Ising triangular-lattice fragment of seven spins with a staggered mode

With Pauli matrices X, Y, Z, and no cut-off on the quanta, whose energy is the unit,
H = h + a†a + gV(a + a†), g = 0.3,
h = 0.5(X₁ + X₂ + X₃ + X₄ + X₅ + X₆ + X₇) − 0.5(Z₁Z₂ + Z₂Z₃ + Z₂Z₆ + Z₃Z₄ + Z₃Z₆ + Z₃Z₇ + Z₄Z₅ + Z₄Z₆),
V = X₁ − X₂ + X₃ − X₄ + X₅ + X₆ − X₇.
Enclose the lowest energy E.

Bounds are rounded outwards (lower ones down, upper ones up). Gaps come from the printed numbers.

h has the lowest level −5.000. With |A|² = A†A, dropping |a + gV|² leaves h − 0.09V² ≥ −5.800, where
V² = 7 − 2(X₁X₂ − X₁X₃ + X₁X₄ − X₁X₅ − X₁X₆ + X₁X₇ + X₂X₃ − X₂X₄ + X₂X₅ + X₂X₆ − X₂X₇ + X₃X₄ − X₃X₅ − X₃X₆ + X₃X₇ + X₄X₅ + X₄X₆ − X₄X₇ − X₅X₆ + X₅X₇ + X₆X₇).
The bound ignores the commutators
C = [h, V] = −i(Y₁Z₂ − Z₁Y₂ − Y₂Z₃ + Z₂Y₃ − Y₂Z₆ + Z₂Y₆ + Y₃Z₄ − Z₃Y₄ + Y₃Z₆ + Z₃Y₆ + Y₃Z₇ − Z₃Y₇ − Y₄Z₅ + Z₄Y₅ − Y₄Z₆ + Z₄Y₆),
D = [V, C] = 4(Y₁Y₂ + Z₁Z₂ + Y₂Y₃ + Z₂Z₃ + Y₂Y₆ + Z₂Z₆ + Y₃Y₄ + Z₃Z₄ − Y₃Y₆ + Z₃Z₆ + Y₃Y₇ + Z₃Z₇ + Y₄Y₅ + Z₄Z₅ + Y₄Y₆ + Z₄Z₆),
C†C = 16 − 2(X₁X₂ − Y₁Y₃ − Z₁Z₃ − Y₁Y₆ − Z₁Z₆ + X₂X₃ + Y₂Y₃ − Z₂Z₃ + X₂X₆ + Y₂Y₆ − Z₂Z₆ − Y₂Y₇ − Z₂Z₇ + X₃X₄ + Y₃Y₄ − Z₃Z₄ − Y₃Y₅ − Z₃Z₅ − X₃X₆ + X₃X₇ + X₄X₅ + X₄X₆ + Y₄Y₆ − Z₄Z₆ − Y₄Y₇ − Z₄Z₇ − Y₅Y₆ − Z₅Z₆ + Y₆Y₇ − Z₆Z₇) + 4(Y₂Y₄ + Z₂Z₄ + Y₃Y₆ + Z₃Z₆) + 2(Y₁Z₂Y₃Z₄ − Y₁Z₂Z₃Y₄ − Z₁Y₂Y₃Z₄ + Z₁Y₂Z₃Y₄ + Y₁Z₂Y₃Z₆ + Y₁Z₂Z₃Y₆ − Z₁Y₂Y₃Z₆ − Z₁Y₂Z₃Y₆ + Y₁Z₂Y₃Z₇ − Y₁Z₂Z₃Y₇ − Z₁Y₂Y₃Z₇ + Z₁Y₂Z₃Y₇ − Y₁Z₂Y₄Z₅ + Y₁Z₂Z₄Y₅ + Z₁Y₂Y₄Z₅ − Z₁Y₂Z₄Y₅ − Y₁Z₂Y₄Z₆ + Y₁Z₂Z₄Y₆ + Z₁Y₂Y₄Z₆ − Z₁Y₂Z₄Y₆ + Y₂Z₃Y₄Z₅ − Y₂Z₃Z₄Y₅ − Z₂Y₃Y₄Z₅ + Z₂Y₃Z₄Y₅ − Y₂Y₃Z₄Z₆ − Y₂Z₃Z₄Y₆ − Z₂Y₃Y₄Z₆ − Z₂Z₃Y₄Y₆ − Y₂Y₃Z₆Z₇ + Y₂Z₃Z₆Y₇ + Z₂Y₃Y₆Z₇ − Z₂Z₃Y₆Y₇ + Y₂Y₄Z₅Z₆ − Y₂Z₄Y₅Z₆ − Z₂Y₄Z₅Y₆ + Z₂Z₄Y₅Y₆ − Y₃Y₄Z₅Z₆ + Y₃Z₄Y₅Z₆ − Z₃Y₄Z₅Y₆ + Z₃Z₄Y₅Y₆ − Y₃Y₄Z₅Z₇ + Y₃Z₄Y₅Z₇ + Z₃Y₄Z₅Y₇ − Z₃Z₄Y₅Y₇ − Y₃Y₄Z₆Z₇ + Y₃Z₄Y₆Z₇ + Z₃Y₄Z₆Y₇ − Z₃Z₄Y₆Y₇) + 4(Y₂Z₃Y₄Z₆ + Z₂Y₃Z₄Y₆).

Eigenstates have ⟨[H, Va]⟩ = ⟨(C − V)a − gV²⟩ = 0. Adding cg times this and its adjoint turns the square into |a + g(1 − c)V − gcC|², and leaves h − g²[(1 + c²)V² − c(1 − c)D + c²C†C]. Its lowest level, a lower bound on E for any c, is at least −5.705 at c = 0.05, −5.655 at 0.1, −5.649 at 0.15, −5.692 at 0.2 and −5.786 at 0.25 (near the best of eleven values tried, 50 ms in all). For c = 0.15 the operator is
h − 0.092025V² + 0.011475D − 0.002025C†C.

The adiabatic bound works with the coordinate q = (a + a†)/2 instead. The zero-point energy of an oscillator of frequency κ gives a†a ≥ (1 − κ²)q² − (1 − κ)/2, and what is left can be minimized at each q. The lowest level of h + 0.6qV is concave in q, so it lies above its chords, and its slope is at most 4.2 in size. At q = −2.8, −2.4, …, 2.8 it is at least −11.628, −10.03, −8.482, −7.043, −5.874, −5.186, −4.946, −5.001, −5.246, −5.732, −6.588, −7.883, −9.39, −10.973, −12.589. With κ = 0.05 the worst piece is −1.855 − 3.7675q + 0.9975q² − 0.475, at q ≈ 1.888, so E ≥ −5.888. A finer and wider grid gives −5.879 at κ = 0.05, and a coherent state at q = 1.9 gives E ≤ −5.393.

Ritz gives −5.142 with 1 quantum, −5.203 with 2, −5.277 with 4, −5.448 with 8 and −5.4814912 with 16. From below, E ≥ x if every 128×128 pivot Fₙ = h + n − x − (n + 1)g²VFₙ₊₁⁻¹V is positive, where a completed square shows Fₙ ≥ n/2 for large n. With that and Ritz at 28 quanta, E is in [−5.4814984, −5.4814983] (0.7 s). Relative to the shift from h's level (≈ 0.481) the gaps are 66% (square), 35% (commutator) and 83% (adiabatic).

uncertified means | h | V² | D | C†C
lowest level at c = 0 | −3.41 | 26.51 | 25.57 | 30.75
at c = 0.15 | −2.78 | 33.15 | 21.73 | 31.03
Ritz state, with ⟨a†a⟩ ≈ 3.0 | −2.34 | 36.47 | 18.25 | 34.18

As g varies, with the lower bounds on the left:
g | square | commutator (c) | adiabatic (κ) | E | coherent state
0.075 | −5.025 | −5.014 (0.2) | −5.059 (0.93) | [−5.009, −5.008] | −5.002
0.15 | −5.106 | −5.057 (0.2) | −5.140 (0.82) | [−5.037, −5.036] | −5.011
0.225 | −5.274 | −5.152 (0.2) | −5.266 (0.6) | [−5.098, −5.097] | −5.030
0.3 | −5.800 | −5.649 (0.15) | −5.879 (0.05) | [−5.482, −5.481] | −5.393
0.45 | −10.693 | −10.657 (0.05) | −11.109 (0.05) | [−10.615, −10.614] | −10.608
0.6 | −18.285 | −18.266 (0.02) | −18.743 (0) | [−18.244, −18.243] | −18.238